Blume–Capel model on the oblique lattice, with J₁, J₂, J₃, J₄, J₅ and D

The infinite oblique lattice consists of the integer points (x, y), with metric R² = 3x² + 2xy + 4y². Each site has a spin S = 0 or ±1, and H = Σ J SᵢSⱼ + Σ D Sᵢ², counting each pair once, with couplings labelled by symmetry class.

class | R² | example | pairs per site
1 | 3 | (0,0) to (1,0) | 1
2 | 4 | (0,0) to (0,1) | 1
3 | 5 | (1,0) to (0,1) | 1
4 | 9 | (0,0) to (1,1) | 1
5 | 12 | (2,0) to (0,1), no site at its midpoint | 1

Bound the ground-state energy per site, E₀, for (J₁, J₂, J₃, J₄, J₅, D) = (−3, 2, −1, 1, −2, 2), (4, 3, 2, −1, −1, 3), (8, 8, 4, 2, −3, 4) and (−20, −7, 11, 8, −12, 18).

With spatial averages Q = ⟨S²⟩ and C = ⟨SᵢSⱼ⟩, the energy per site is E = J₁C₁ + J₂C₂ + J₃C₃ + J₄C₄ + J₅C₅ + DQ. An inequality that holds in every state of a small cluster can be averaged over all the cluster's symmetry images. That makes it a linear constraint on these moments in any configuration, periodic or not. Below, a, b, c, … are the values on a cluster's sites, in order, and brackets give the classes of their pairs. Each step adds a constraint that the last optimum violates, and minimizes E again. The steps were picked from a wider search, with the final certificate known.

For (−3, 2, −1, 1, −2, 2), E = 2Q − 3C₁ + 2C₂ − C₃ + C₄ − 2C₅. Term by term, E ≥ −9 at the moments (Q, C₁, C₂, C₃, C₄, C₅) = (0, 1, −1, 1, −1, 1).
On the pair a (2,0), b (0,1) [in class 5], the integer N = b−a has ⟨N⟩ = 0 and ⟨N²⟩ = 2Q − 2C₅, so N(N−1) ≥ 0 gives L₁ = Q − C₅ ≥ 0. It was −1 at the last optimum; now linear programming gives E ≥ −7 at (0, 1, −1, 1, −1, 0).
On (0,0), (1,1) [in class 4], a² + b² + 2ab ≥ 0 in all 3² states, so L₂ = Q + C₄ ≥ 0. It was −1, but (1, 1, −1, 1, −1, 1) still reaches −7.
On the triangle a (0,0), b (1,0), c (0,1) [ab in class 1; ac in 2; bc in 3], (2a−3b+c)(2a−3b+c−1) ≥ 0 gives L₃ = 7Q − 6C₁ + 2C₂ − 3C₃ ≥ 0. It was −4; now E ≥ −17/3 at (1, 1, −1, −1/3, −1, 1).
On (1,0), (2,0), (0,1) [ab in 1; ac in 3; bc in 5], (3b−a−2c)(3b−a−2c−1) ≥ 0 gives L₄ = 7Q − 3C₁ + 2C₃ − 6C₅ ≥ 0. It was −8/3; now E ≥ −37/7 at (1, 13/21, −1, 3/7, −1, 1).
On the sites of L₃, (a−2b+c)(a−2b+c−1) ≥ 0 gives L₅ = 3Q − 2C₁ + C₂ − 2C₃ ≥ 0. It was −2/21; now E ≥ −47/9 at (1, 2/3, −1, 1/3, −1, 17/18).
On the sites of L₃, −ab + ac − bc ≥ −1 in all 3³ states, so L₆ = 1 − C₁ + C₂ − C₃ ≥ 0. It was −1; now E ≥ −11/3 at (1, 1, −1, −1, −1, 1/3).
On the sites of L₄, −ab + ac − bc ≥ −1 in all 3³ states, so L₇ = 1 − C₁ + C₃ − C₅ ≥ 0. It was −4/3; now E ≥ −3 at (5/7, 1/7, −1, −1/7, −5/7, 5/7).
The certificate is E + 3 = L₁ + L₂ + 2L₆ + L₇, in which no term is negative. From above, a search of periodic cells suggests S = −1 where x + 2y ≡ 0, 1, 2 mod 6; otherwise S = +1 (6-site cell). Per cell SᵢSⱼ sums to 2 over 6, −2 over 6, 2 over 6, −6 over 6 and 6 over 6 pairs, and the moments are (1, 1/3, −1/3, 1/3, −1, 1), so E₀ = −3.
Relative to the ordering energy (a uniformly random configuration’s energy minus this one’s), 4/3 + 3 = 13/3, the gap went 138%, 92%, 92%, 62%, 53%, 51%, 15%, 0, and dropping one constraint reopens it to 3.3% (L₁), 6.6% (L₂), 46% (L₆) or 15% (L₇). The simpler choice of S = −1 where x + 2y ≡ 0, 1 mod 4; otherwise S = +1 (4-site cell) has moments (1, 0, −1, 0, 0, 1), so the certificate's nonzero term is L₂ = 1, and it lies 1 above the lower bound.

For (4, 3, 2, −1, −1, 3), E = 3Q + 4C₁ + 3C₂ + 2C₃ − C₄ − C₅. With L₁ to L₇, E ≥ −10 at (0, −1, −1, −1, 1, 0).
On the sites of L₂, (a−b)(a−b−1) ≥ 0 gives L₈ = Q − C₄ ≥ 0. It was −1; now E ≥ −9 at (0, −1, −1, −1, 0, 0).
On (0,0), (0,1) [in class 2], a² + b² + 2ab ≥ 0 in all 3² states, so L₉ = Q + C₂ ≥ 0. It was −1; now E ≥ −8 at (1, −1, −1, −1, 1, 1).
On the sites of L₃, a² + b² + 2ab + ac + bc ≥ 0 in all 3³ states, so L₁₀ = 2Q + 2C₁ + C₂ + C₃ ≥ 0. It was −2; now E ≥ −4 at (1, −1, −1, 1, 1, 1).
On the sites of L₄, b² + c² + ab − ac − 2bc ≥ 0 in all 3³ states, so L₁₁ = 2Q + C₁ − C₃ − 2C₅ ≥ 0. It was −2, but (1, −1/3, −1, −1/3, 1, 1) still reaches −4.
On the sites of L₃, ab + ac + bc ≥ −1 in all 3³ states, so L₁₂ = 1 + C₁ + C₂ + C₃ ≥ 0. It was −2/3; now E ≥ −3 at (1, −1, −1, 1, 1, 0).
On the sites of L₄, ab − ac − bc ≥ −1 in all 3³ states, so L₁₃ = 1 + C₁ − C₃ − C₅ ≥ 0. It was −1; now E ≥ −18/7 at (5/7, −3/7, −5/7, 1/7, 5/7, 3/7).
On (0,0), (1,0), (1,1) [ab in 1; bc in 2; ac in 4], a² + c² − ab − 2ac + bc ≥ 0 in all 3³ states, so L₁₄ = 2Q − C₁ + C₂ − 2C₄ ≥ 0. It was −2/7; now E ≥ −5/2 at (3/4, −1/2, −1/2, 0, 3/4, 1/2).
The certificate is E + 5/2 = (1/2)L₈ + (3/4)L₁₀ + (1/4)L₁₁ + 2L₁₂ + (1/2)L₁₃ + (1/4)L₁₄. Take S = 0 where x − y ≡ 0, 4 mod 8; S = −1 for 1, 3, 6; otherwise S = +1 (8-site cell). Per cell SᵢSⱼ sums to −4 over 8, −4 over 8, 0 over 8, 6 over 8 and 4 over 8 pairs, which matches the optimum, so E₀ = −5/2.
Relative to the ordering energy, 2 + 5/2 = 9/2, the gap went 167%, 144%, 122%, 33%, 33%, 11%, 1.6%, 0, and dropping one constraint reopens it to 2.2% (L₈), 22% (L₁₀), 1.6% (L₁₁), 26% (L₁₂), 11% (L₁₃) or 1.6% (L₁₄). For general couplings the multipliers are (2J₁ − 6J₂ + 4J₃ − 5J₄ − 2J₅ − D)/4 on L₈, (2J₁ + 2J₂ − 4J₃ + 3J₄ + 6J₅ + 3D)/8 on L₁₀, (4J₃ + J₄ + D − 2J₁ − 2J₂ − 6J₅)/8 on L₁₁, (2J₃ − J₄ − 2J₅ − D)/2 on L₁₂, (2J₁ + 2J₂ − 4J₃ − J₄ + 2J₅ − D)/4 on L₁₃ and (6J₂ + J₄ + 2J₅ + D − 2J₁ − 4J₃)/8 on L₁₄. Varying J₄ alone, the proof holds for −3 ≤ J₄ ≤ −3/5. Below −3 the structure is beaten by S = −1 where x + y ≡ 0 mod 2; otherwise S = +1 (2-site cell), with moments (1, −1, −1, 1, 1, −1).

For (8, 8, 4, 2, −3, 4), E = 4Q + 8C₁ + 8C₂ + 4C₃ + 2C₄ − 3C₅. With L₁ to L₁₄, E ≥ −9 at (1, 0, −1, 0, −1, 1).
On the sites of L₁₄, ab + ac + bc ≥ −1 in all 3³ states, so L₁₅ = 1 + C₁ + C₂ + C₄ ≥ 0. It was −1; now E ≥ −7 at (3/5, −1/5, −3/5, −1/5, −1/5, 3/5).
The certificate is E + 7 = L₁ + L₉ + L₁₁ + 5L₁₂ + 2L₁₅. Take S = −1 where x + 2y ≡ 0, 1 mod 4; otherwise S = +1 (4-site cell). Per cell SᵢSⱼ sums to 0 over 4, −4 over 4, 0 over 4, 0 over 4 and 4 over 4 pairs, and the moments are (1, 0, −1, 0, 0, 1), so E₀ = −7.
Relative to the ordering energy, 8/3 + 7 = 29/3, the gap went 21%, 0, and dropping one constraint reopens it to 0.83% (L₁), 5.2% (L₉), 3.4% (L₁₁), 34% (L₁₂) or 21% (L₁₅). The simpler choice of S = −1 where x ≡ 0 mod 2; otherwise S = +1 (2-site cell) has moments (1, −1, 1, −1, −1, 1), so the certificate's nonzero term is L₉ = 2, and it lies 2 above the lower bound.

For (−20, −7, 11, 8, −12, 18), E = 18Q − 20C₁ − 7C₂ + 11C₃ + 8C₄ − 12C₅. With L₁ to L₁₅, E ≥ −74/3 at (0, 5/6, 1, −1, 0, −5/6).
On the sites of L₉, (a−b)(a−b−1) ≥ 0 gives L₁₆ = Q − C₂ ≥ 0. It was −1; now E ≥ −18 at (1/3, 1, 1/3, −1, −1/3, −1).
On the sites of L₄, a² + b² − 2ab + ac − bc ≥ 0 in all 3³ states, so L₁₇ = 2Q − 2C₁ + C₃ − C₅ ≥ 0. It was −4/3, but (1, 1, 1, 1, −1, 1) still reaches −18.
On the sites of L₁₄, a² + c² − ab + 2ac − bc ≥ 0 in all 3³ states, so L₁₈ = 2Q − C₁ − C₂ + 2C₄ ≥ 0. It was −2; now E ≥ −10 at (1, 1, 1, 1, 0, 1).
On a (0,0), b (1,0), c (2,0), d (0,1), e (1,1), add these lines, whose means follow the arrows:
  a² + b² + d² + e² → 4Q
  −bc − 2(ab + de) → −5C₁
  −2(ad + be) → −4C₂
  2bd → 2C₃
  3ae → 3C₄
  −cd → −C₅
Over 3⁵ states the least sum is −1, so L₁₉ = 1 + 4Q − 5C₁ − 4C₂ + 2C₃ + 3C₄ − C₅ ≥ 0. It was −3; now E ≥ −234/37 at (29/37, 21/37, −5/37, 11/37, −21/37, 27/37).
On the sites of L₄, b² + c² − ab + ac − 2bc ≥ 0 in all 3³ states, so L₂₀ = 2Q − C₁ + C₃ − 2C₅ ≥ 0. It was −6/37; now E ≥ −6 at (4/5, 3/5, −1/5, 1/5, −3/5, 3/5).
The certificate is E + 6 = (1/3)L₆ + (13/3)L₇ + (7/3)L₁₇ + 2L₁₈ + (4/3)L₁₉ + 2L₂₀. Take S = 0 where 3x − y ≡ 0, 5 mod 10; S = −1 for 1, 4, 7, 8; otherwise S = +1 (10-site cell). Per cell SᵢSⱼ sums to 6 over 10, −2 over 10, 2 over 10, −6 over 10 and 6 over 10 pairs, which matches the optimum, so E₀ = −6.
Relative to the ordering energy, 12 + 6 = 18, the gap went 104%, 67%, 67%, 22%, 1.8%, 0, and dropping one constraint reopens it to 0.65% (L₆), 11% (L₇), 6.8% (L₁₇), 2.5% (L₁₈), 22% (L₁₉) or 1.8% (L₂₀). For general couplings the multipliers are (−2J₁ − 4J₃ − 2J₅ − D)/6 on L₆, (18J₂ + 22J₃ + 24J₄ − 4J₁ − 4J₅ − 17D)/30 on L₇, (18J₂ + 22J₃ + 26J₅ + 13D − 4J₁ − 6J₄)/30 on L₁₇, (2J₁ + 6J₂ + 4J₃ + 8J₄ + 2J₅ + D)/10 on L₁₈, (−2J₁ − 6J₂ − 4J₃ − 3J₄ − 2J₅ − D)/15 on L₁₉ and (2J₁ − 4J₂ − 6J₃ − 2J₄ − 8J₅ + D)/10 on L₂₀. Varying J₄ alone, the proof holds for 11/2 ≤ J₄ ≤ 44/3. Below 11/2 the structure is beaten by S = −1 everywhere, with moments (1, 1, 1, 1, 1, 1).

The searches whose results were kept took 0.3 s.